A two-dimensional donor at the focus of a hard half ellipse

Let r₁ and r₂ be the distances from z = −2 and z = 2 on the axis. An electron is kept to r₁ + r₂ < 12 and z > 0, with ψ = 0 on the boundary and H = −½∇² − 1/r₂, in effective atomic units. Enclose E, the lowest level that is odd in y, in the continuum (y, z) plane.

Bounds are rounded outwards (lower ones down, upper ones up), as are the least and greatest ratios before they are added. Gaps come from the printed numbers.

Removing the wall gives E ≥ −2/9. The disc of radius 2 about the nucleus fits inside, so a local-energy bound in it gives E ≤ 0.7608. The disc of radius 6 contains the cavity, so a local-energy bound in it gives E ≥ −0.2039.

With ξ, η = (r₁ ± r₂)/4 and ψ = y f(ξ)g(η), 2r₁r₂(H − ε)ψ/ψ = α(ξ) + β(η), where
  αf = (1 − ξ²)f″ − 3ξf′ − (8εξ² + 4ξ)f,
  βg = (η² − 1)g″ + 3ηg′ + (8εη² − 4η)g.
For positive f and g that vanish at the wall, min α + min β ≥ 0 proves E ≥ ε, and max α + max β ≤ 0 proves E ≤ ε, since (H − ε)ψ/ψ then has one sign (Barta). Put ξ = 1 + 2t in f and η = 1 − t in g, with derivatives in t from now on. When a quotient's numerator and denominator are expanded in t^j(1 − t)^(n − j), it is a weighted mean of the ratios of their coefficients.

At ε = −0.12:
  αf = −(t + t²)f″ − (1.5 + 3t)f′ − (3.04 + 4.16t − 3.84t²)f, and a finite α needs f″(1) = −(9/4)f′(1),
  f = (1 − t)(28 − 37t + 24t² − 8t³ + t⁴) = 28 − 65t + 61t² − 32t³ + 9t⁴ − t⁵,
  α = (12.38 − 16.5t + 23.98t² − 64.1t³ + 87.4t⁴ − 34.88t⁵ + 3.84t⁶)/(28 − 37t + 24t² − 8t³ + t⁴),
  with ratios 12.38/28 ≈ 0.4421, 57.78/131 ≈ 0.4411, 127.18/259 ≈ 0.4910, 114.42/278 ≈ 0.4116, 59.68/171 ≈ 0.3490, 35.32/57 ≈ 0.6196, 12.12/8 ≈ 1.5150.
  βg = −(2t − t²)g″ − (3 − 3t)g′ − (4.96 − 5.92t + 0.96t²)g, and a finite β needs g″(1) = 0,
  g = (1 − t)(17 − 10t + 6t² − 2t³ + t⁴) = 17 − 27t + 16t² − 8t³ + 3t⁴ − t⁵,
  β = (−3.32 − 9.76t + 30.72t² − 36.96t³ + 12.44t⁴ + 7.84t⁵ − 0.96t⁶)/(17 − 10t + 6t² − 2t³ + t⁴),
  with ratios −3.32/17 ≈ −0.1953, −29.68/92 ≈ −0.3226, −67.88/211 ≈ −0.3217, −78.08/262 ≈ −0.2980, −61.52/186 ≈ −0.3308, −24/72 ≈ −0.3333, 0/12 ≈ 0.0000.
Since 0.349 − 0.334 > 0, E ≥ −0.12.

At ε = −0.09:
  αf = −(t + t²)f″ − (1.5 + 3t)f′ − (3.28 + 5.12t − 2.88t²)f,
  f = (1 − t)(26 − 30t + 15t² − 3t³) = 26 − 56t + 45t² − 18t³ + 3t⁴,
  α = (−1.28 − 7.72t + 35.28t² − 81.36t³ + 58.56t⁴ − 8.64t⁵)/(26 − 30t + 15t² − 3t³),
  with ratios −1.28/26 ≈ −0.049, −14.12/100 ≈ −0.141, −8.4/155 ≈ −0.054, −34.64/122 ≈ −0.284, −35.6/49 ≈ −0.727, −5.16/8 ≈ −0.645.
  βg = −(2t − t²)g″ − (3 − 3t)g′ − (4.72 − 5.44t + 0.72t²)g,
  g = (1 − t)(11 − 6t + 4t² − 2t³ + t⁴) = 11 − 17t + 10t² − 6t³ + 3t⁴ − t⁵,
  β = (−0.92 − 11.84t + 46.56t² − 56.48t³ + 16.52t⁴ + 6.88t⁵ − 0.72t⁶)/(11 − 6t + 4t² − 2t³ + t⁴),
  with ratios −0.92/11 ≈ −0.084, −17.36/60 ≈ −0.289, −26.44/139 ≈ −0.190, −7.04/174 ≈ −0.040, −5.76/124 ≈ −0.046, −8/48 ≈ −0.167, 0/8 ≈ 0.000.
Since −0.04 + 0.00 < 0, E ≤ −0.09.

Polynomials fitted to flatten α and β do better, and are checked exactly. Numerical solutions guide the fits and each ε. The ranges are taken at ε ≈ E, and gaps are relative to the free level's binding 2/9. Degrees 2 and 3 gave no enclosure.
degree | range of α | range of β | lower | upper | relative gap | seconds
4 | 0.14 | 0.32 | −0.133 | −0.092 | 0.18 | 0.2
6 | 0.0075 | 0.014 | −0.1092 | −0.1076 | 0.0072 | 0.1
8 | 3.9e-4 | 6.0e-4 | −0.108508 | −0.108440 | 3.1e-4 | 0.1
11 | 2.3e-6 | 4.7e-6 | −0.10847466 | −0.10847417 | 2.2e-6 | 0.2
15 | 2.5e-9 | 6.4e-9 | −0.10847441414 | −0.10847441352 | 2.8e-9 | 0.3
α and β approach the separation constants 0.2310 and −0.2310 (uncertified).

Varying the wall's ξ:
wall's ξ | lower | upper
2.4 | 0.00039 | 0.00040
3 | −0.10848 | −0.10847
3.8 | −0.15241 | −0.15240
4.6 | −0.16490 | −0.16489